Bounds on the addition energy of a 2×4 ladder in the Hubbard model

The eight sites have one orbital each, and the 10 bonds are 1–2–3–4, 5–6–7–8, 1–5, 2–6, 3–7 and 4–8. The Hamiltonian is H = −t Σ hᵢⱼ + U Σ nᵢ↑nᵢ↓, where hᵢⱼ = Σσ (c†ᵢσ cⱼσ + h.c.) hops along a bond. Here t = 1 and U = 4, so energies are in units of t.

E(N) is the lowest energy of this finite lattice model with N electrons and any spin. We bound Δ = E(8) + E(6) − 2E(7).

Bounds are rounded outwards (lower ones down, upper ones up). Differences and percentages come from the printed numbers.

The one-electron levels are ±2.618, ±1.618, ±0.618 and ±0.382, so seven free electrons leave an open shell, with one in the orbital at −0.382. Site by site, the frontier orbital is (0.43, −0.26, −0.26, 0.43, 0.43, −0.26, −0.26, 0.43) at −0.382.

energy | N = 6 | N = 7 | N = 8 | second difference
free electrons | −9.708 | −10.090 | −10.472 | 0.000
least interaction energy | 0 | 0 | 0 | 0
best determinant found (upper bounds) | −5.939 | −4.951 | −4.297 | −0.334
Lanczos vector (upper bounds) | −6.841 | −5.972 | −5.012 | 0.091

The Lanczos vectors have spins 0, 1/2 and 0. To prove Δ > 0, lower bounds on E(6) and E(8) must add up to more than 2×(−5.972) = −11.944. For each N we minimize ⟨H⟩ over moments for which ⟨A†B⟩ is a positive semidefinite matrix and ⟨A†(Σnᵢ − N)⟩ = 0, averaging over the four permutations of the sites that preserve H, and verify the dual solution in interval arithmetic. For N = 7 every multiplet has a member with total Sᶻ = ½, so that is fixed too. Rung 0 draws A and B from 1, cᵢσ, nᵢ, nᵢ↑nᵢ↓, cᵢ↑cᵢ↓ and the spins Sᵢ, and each later rung adds a family, all together with adjoints, spin-rotated images and i ↔ j.

rung | added | most moments | seconds | E(6) ≥ | E(7) ≥ | E(8) ≥ | Δ ≥ | Δ ≤
0 | – | 118 | 0.1 | −9.709 | −10.091 | −10.473 | −8.238 | 8.329
1 | nᵢ↓cᵢ↑ on the 8 sites | 166 | 0.1 | −7.919 | −7.202 | −5.902 | −1.877 | 2.551
2 | Sᶻᵢcⱼ↑ + S⁻ᵢcⱼ↓ on the 10 bonds | 392 | 0.3 | −7.353 | −6.641 | −5.411 | −0.820 | 1.429
3 | Sᶻᵢcₖ↑ + S⁻ᵢcₖ↓ on the 10 pairs i, k two bonds apart | 773 | 0.9 | −7.199 | −6.467 | −5.234 | −0.489 | 1.081
4 | c†ⱼ↓cᵢ↑cᵢ↓ on the 10 bonds | 1219 | 2.6 | −7.188 | −6.445 | −5.228 | −0.472 | 1.037
5 | nᵢcⱼ↑ on the 10 bonds | 1763 | 6.5 | −7.121 | −6.369 | −5.197 | −0.374 | 0.885
6 | c†c and cc on all 28 pairs (the D, Q and G conditions) | 2286 | 13 | −7.030 | −6.287 | −5.158 | −0.244 | 0.721

No rung decides the sign of Δ, which the trial states put at 0.091. Rung 6 shows that the determinants' −0.334 is too low. The last brackets on the three energies are 0.189, 0.315 and 0.146 wide, which makes that on Δ 0.965 wide, or 1060% of the trial states' |Δ|.

Rung 6 gives these bounds when it is told less about the sector.

rung 6 with | E(6) ≥ | E(7) ≥ | E(8) ≥ | Δ ≥ | Δ ≤
no condition on Sᶻ | −7.030 | −6.347 | −5.158 | −0.244 | 0.841
only ⟨Σnᵢ⟩ = N | −7.032 | −6.349 | −5.159 | −0.247 | 0.845

These are some of the last rung's uncertified moments, with the symmetry-averaged trial states' in brackets.

moment | N = 6 | N = 7 | N = 8
⟨n₁⟩ | 0.749 (0.754) | 0.880 (0.858) | 1.000 (1.000)
⟨n₂⟩ | 0.751 (0.746) | 0.870 (0.892) | 1.000 (1.000)
Σ⟨nᵢ↑nᵢ↓⟩ | 0.346 (0.413) | 0.506 (0.617) | 0.764 (0.788)

Around other electron numbers, rung 6 gives:

N | E(N) ≥ | E(N) ≤ | Δ ≥ | trial Δ | Δ ≤
3 | −6.245 | −6.244 | – | – | –
4 | −7.289 | −7.274 | 1.049 | 1.136 | 1.166
5 | −7.254 | −7.168 | 0.017 | 0.221 | 0.393
6 | −7.030 | −6.841 | 0.141 | 0.542 | 0.920
7 | −6.287 | −5.972 | −0.244 | 0.091 | 0.721
8 | −5.158 | −5.012 | 1.450 | 2.080 | 2.372
9 | −2.287 | −1.972 | −0.244 | 0.091 | 0.721
10 | 0.970 | 1.159 | 0.141 | 0.542 | 0.920
11 | 4.746 | 4.832 | – | – | –